Critical couplings of the finite-range well (1 − r³)/r, from Birman–Schwinger traces

In the continuum in three dimensions, H = −∇² − g v(r) (ħ = 1, mass ½), with v(r) = (1 − r³)/r for r < 1 and v = 0 beyond. Bound states with ℓ = 3 appear at couplings g₁ < g₂ < …. Bound the first two from the sums Tₙ = Σⱼ gⱼ⁻ⁿ, then repeat for ℓ = 4 and for ℓ = 5.

Bounds are rounded outwards (lower ones down, upper ones up). Percentages come from the printed numbers.

At zero energy the radial function is r³f, with f″ + 8f′/r = −g v f and f(0) = 1. It joins 1/r⁴ at r = 1 when the Jost function D(g) = f(1) + f′(1)/7 vanishes. In f = Σ(−g)ⁿfₙ, with f₀ = 1, the step from v fₙ to fₙ₊₁ turns r^p into r^(p+2)/((p + 2)(p + 9)). With D = Σ(−g)ⁿdₙ, so that dₙ₊₁ = ∫₀¹ r v fₙ dr/7:

v f₀ = 1/r − r²
f₁ = r/8 − r⁴/44
d₁ = 1/7 − 1/28 = 3/28 ≈ 0.1071429
v f₁ = 1/8 − 13r³/88 + r⁶/44
f₂ = r²/144 − 13r⁵/5280 + r⁸/5280
d₂ = 1/112 − 13/3080 + 1/2464 = 9/1760 ≈ 0.005113636
v f₂ = r/144 − 149r⁴/15840 + 7r⁷/2640 − r¹⁰/5280
f₃ = r³/4320 − 149r⁶/1235520 + 7r⁹/380160 − r¹²/1203840
d₃ = 1/3024 − 149/665280 + 1/23760 − 1/443520 = 13/88704 ≈ 0.0001465548
d₄ = 58561/20449228800, d₅ ≈ 4.101582×10⁻⁸, d₆ ≈ 4.515432×10⁻¹⁰

Decimals are shown rounded, and later steps use unrounded values. D is the determinant Π(1 − g/gⱼ) of a positive kernel, so T₁ = d₁, T₂ = d₁T₁ − 2d₂, and so on by Newton's identities:

T₂ = 9/784 − 9/880 = 27/21560 ≈ 0.001252319
T₃ = 81/603680 − 27/49280 + 13/29568 = 47/1811040 ≈ 0.00002595194
T₄ = 47/16903040 − 243/37945600 + 13/827904 − 58561/5112307200 ≈ 6.240577×10⁻⁷
T₅ ≈ 1.593922×10⁻⁸, T₆ ≈ 4.189454×10⁻¹⁰

Positivity means Tₙ^(−1/n) < g₁ < Tₙ₋₁/Tₙ. By Bonferroni's inequalities, the first zero of D cut off at order n is a lower bound for odd n and an upper one for even n. A validated node count gives 36.814 < g₁ < 36.815, and brackets give each printed bound's relative error, from the middle of that interval.

n | Tₙ^(−1/n) | Tₙ₋₁/Tₙ | zero at order n
1 | 9.3 (75%) | none | 9.3 (75%)
2 | 28.2 (23%) | 85.6 (133%) | none
3 | 33.7 (8.5%) | 48.3 (31%) | 15.9 (57%)
4 | 35.5 (3.6%) | 41.6 (13%) | none
5 | 36.26 (1.5%) | 39.2 (6.5%) | 22.7 (38%)
6 | 36.55 (0.72%) | 38.1 (3.5%) | none

Four traces also define a 2×2 Ritz problem, (T₁ − gT₂)(T₃ − gT₄) = (T₂ − gT₃)², or g² − (15623685/49111)g + 11222.96 = 0. Its roots G₁ ≈ 40.411 and G₂ ≈ 277.72 give g₁ ≤ 40.5, 1.3 times closer than T₃/T₄, and g₂ ≤ 278. Taking G₂⁻⁴ ≈ 1.68×10⁻¹⁰ out of T₄ raises that trace's bound from 35.5790 to g₁ ≥ 35.5814, which removes 0.19% of its error. Taking G₁⁻³ ≈ 0.000015153 out of T₃ gives g₂ ≥ 45.2, which is 28% below the node count's g₂ ≈ 63.183.

For ℓ = 4, the divisor is (p + 2)(p + 11) and D = f(1) + f′(1)/9:
v f₀ = 1/r − r²
f₁ = r/10 − r⁴/52
d₁ = 1/9 − 1/36 = 1/12 ≈ 0.08333333
v f₁ = 1/10 − 31r³/260 + r⁶/52
f₂ = r²/220 − 31r⁵/18200 + r⁸/7072
d₂ = 1/180 − 31/11700 + 1/3744 = 33/10400 ≈ 0.003173077
v f₂ = r/220 − 1251r⁴/200200 + 2283r⁷/1237600 − r¹⁰/7072
f₃ = r³/7920 − 139r⁶/2002000 + 761r⁹/66830400 − r¹²/1782144
d₃ = 1/5940 − 139/1201200 + 761/33415200 − 1/763776 = 108943/1470268800 ≈ 0.00007409734
d₄ ≈ 1.200803×10⁻⁶
T₂ = 1/144 − 33/5200 = 7/11700 ≈ 0.0005982906
T₃ = 7/140400 − 11/41600 + 108943/490089600 = 71/9189180 ≈ 7.726478×10⁻⁶
T₄ ≈ 6.438732×10⁻⁷ − 1.8984221×10⁻⁶ + 6.1747779×10⁻⁶ − 4.8032121×10⁻⁶ ≈ 1.170169×10⁻⁷
Then g² − 497.3725g + 27728.02 = 0, so 54.0 ≤ g₁ ≤ 64.0 and, from T₄, 64.6 ≤ g₂ ≤ 434.

For ℓ = 5, the divisor is (p + 2)(p + 13) and D = f(1) + f′(1)/11:
v f₀ = 1/r − r²
f₁ = r/12 − r⁴/60
d₁ = 1/11 − 1/44 = 3/44 ≈ 0.06818182
v f₁ = 1/12 − r³/10 + r⁶/60
f₂ = r²/312 − r⁵/800 + r⁸/9120
d₂ = 1/264 − 1/550 + 1/5280 = 19/8800 ≈ 0.002159091
v f₂ = r/312 − 139r⁴/31200 + 31r⁷/22800 − r¹⁰/9120
f₃ = r³/13104 − 139r⁶/3182400 + 31r⁹/4104000 − r¹²/2517120
d₃ = 1/10296 − 139/2059200 + 31/2257200 − 1/1203840 = 9983/234748800 ≈ 0.00004252631
d₄ ≈ 5.884572×10⁻⁷
T₂ = 9/1936 − 19/4400 = 1/3025 ≈ 0.0003305785
T₃ = 3/133100 − 57/387200 + 9983/78249600 = 2753/946820160 ≈ 2.907627×10⁻⁶
T₄ ≈ 1.98247305×10⁻⁷ − 7.13749061×10⁻⁷ + 2.899521066×10⁻⁶ − 2.353828674×10⁻⁶ ≈ 3.019064×10⁻⁸
Then g² − 719.0012g + 58296.51 = 0, so 75.8 ≤ g₁ ≤ 93.2 and, from T₄, 87 ≤ g₂ ≤ 626.

In these two cases node counts give g₁ ≈ 56.862 and 81.112, and g₂ ≈ 89.325 and 119.65, so g₂/g₁ goes from 1.72 to 1.57 and 1.48. Bargmann's 1/T₁ now falls short of g₁ by 79% and 82%, and T₂^(−1/2) by 28% and 32%. These intervals don't order the second ℓ = 3 level and the first ℓ = 5 level, which the node count puts at g ≈ 63.183 and 81.112.